The band edge of a layered potential

(a) A particle on the line has H = −d²/dx² + V (ħ²/2m = 1). V is periodic, and each period has layers of widths w = (1/2, 1, 1/2, 1) and heights h = (0, 2, 8, 2). Enclose the bottom E₀ of the spectrum.
(b) As in (a), with h = (0, 4, 8, 2).
(c) As in (a), with h = (0, 10, 8, 2).

Bounds are rounded outwards (lower ones down, upper ones up), the free gap is rounded down, and the rank-one test's sum is rounded up. Percentages come from the rounded numbers as printed.

(a) The bottom belongs to a periodic function, and H ≥ V + W′ − W² for any W. The mean of V is μ = (2 + 4 + 2)/3 = 8/3, an upper bound. With W′ = μ − V, W passes the interfaces at 0, 4/3, 2, −2/3, 0 plus a constant, so centring it gives E₀ ≥ 8/3 − (4/3)² = 8/9 > 0.888.

On one period −d²/dx² ≥ Δ(1 − |1⟩⟨1|), with Δ ≤ 4π²/(Σw)², the free gap, and |1⟩ the normalized constant. By Cauchy–Schwarz, H ≥ E if E < Δ and Σw/(h + Δ − E) ≤ Σw/Δ. Here 4π²/9 > 13/3 = Δ, and E = 9/5 passes the rank-one test: 15/76 + 15/68 + 15/316 + 15/68 ≤ 0.6861 ≤ 9/13. So E₀ ≥ 9/5 = 1.8.

For an upper bound let g be periodic with mean zero and g″ = V − μ, so that ∫Vg = −∫g′². At depth t in each layer, the first-order correction is
  g = 17/36 + 2t/3 − 4t²/3: ∫g′² = 2/27, ∫g² = 67/480
  g = 17/36 − 2t/3 − t²/3: ∫g′² = 28/27, ∫g² = 61/720
  g = −19/36 − 4t/3 + 8t²/3: ∫g′² = 8/27, ∫g² = 887/4320
  g = −19/36 + 4t/3 − t²/3: ∫g′² = 28/27, ∫g² = 61/720
In all ∫g′² = 22/9, ∫g² = 1111/2160 and ∫(V − μ)g² = 247/405. So 1 + (2/3)g gives E₀ ≤ 8/3 + (−176/81 + 988/3645)/(3 + 1111/4860) = 32600/15691 < 2.078.

So 1.800 ≤ E₀ ≤ 2.078, a gap of 46% of the depth below V's mean (0.608). Numerically (uncertified) E₀ ≈ 2.0588. On the same scale the lower bounds 0.888 and 1.800 miss it by 193% and 43%, and the upper bounds 2.667 and 2.078 by 100% and 3.2%.

(b) The mean of V is μ = (4 + 4 + 2)/3 = 10/3, an upper bound. With W′ = μ − V, W passes the interfaces at 0, 5/3, 1, −4/3, 0 plus a constant, so centring it gives E₀ ≥ 10/3 − (3/2)² = 13/12 > 1.083.

Here 4π²/9 > 13/3 = Δ, and E = 11/5 passes the rank-one test: 15/64 + 15/92 + 15/304 + 15/62 ≤ 0.6887 ≤ 9/13. So E₀ ≥ 11/5 = 2.2.

At depth t in each layer, the first-order correction is
  g = 11/18 + t/3 − 5t²/3: ∫g′² = 13/54, ∫g² = 17/108
  g = 13/36 − 4t/3 + t²/3: ∫g′² = 28/27, ∫g² = 263/2160
  g = −23/36 − 2t/3 + 7t²/3: ∫g′² = 19/54, ∫g² = 137/720
  g = −7/18 + 5t/3 − 2t²/3: ∫g′² = 31/27, ∫g² = 73/540
In all ∫g′² = 25/9, ∫g² = 653/1080 and ∫(V − μ)g² = 107/405. So 1 + (3/4)g gives E₀ ≤ 10/3 + (−125/48 + 107/720)/(3 + 653/1920) = 16662/6413 < 2.599.

So 2.200 ≤ E₀ ≤ 2.599, a gap of 53% of the depth below V's mean (0.760). Numerically (uncertified) E₀ ≈ 2.5729. On the same scale the lower bounds 1.083 and 2.200 miss it by 196% and 49%, and the upper bounds 3.334 and 2.599 by 100% and 3.4%.

(c) The mean of V is μ = (10 + 4 + 2)/3 = 16/3, an upper bound. With W′ = μ − V, W passes the interfaces at 0, 8/3, −2, −10/3, 0 plus a constant, so centring it gives E₀ ≥ 16/3 − 3² = −11/3 > −3.667, no better than min V.

Here 4π²/9 > 13/3 = Δ, and E = 5/2 passes the rank-one test: 3/11 + 6/71 + 3/59 + 6/23 ≤ 0.669 ≤ 9/13. So E₀ ≥ 5/2 = 2.5.

At depth t in each layer, the first-order correction is
  g = 37/36 − 2t/3 − 8t²/3: ∫g′² = 62/27, ∫g² = 1067/4320
  g = 1/36 − 10t/3 + 7t²/3: ∫g′² = 76/27, ∫g² = 1847/2160
  g = −35/36 + 4t/3 + 4t²/3: ∫g′² = 56/27, ∫g² = 29/160
  g = 1/36 + 8t/3 − 5t²/3: ∫g′² = 52/27, ∫g² = 323/432
In all ∫g′² = 82/9, ∫g² = 4387/2160 and ∫(V − μ)g² = 269/405. So 1 + (2/3)g gives E₀ ≤ 16/3 + (−656/81 + 1076/3645)/(3 + 4387/4860) = 4864/1459 < 3.334.

So 2.500 ≤ E₀ ≤ 3.334, a gap of 41% of the depth below V's mean (2.05). Numerically (uncertified) E₀ ≈ 3.2793. On the same scale the lower bounds −3.667 and 2.500 miss it by 339% and 38%, and the upper bounds 5.334 and 3.334 by 100% and 2.7%.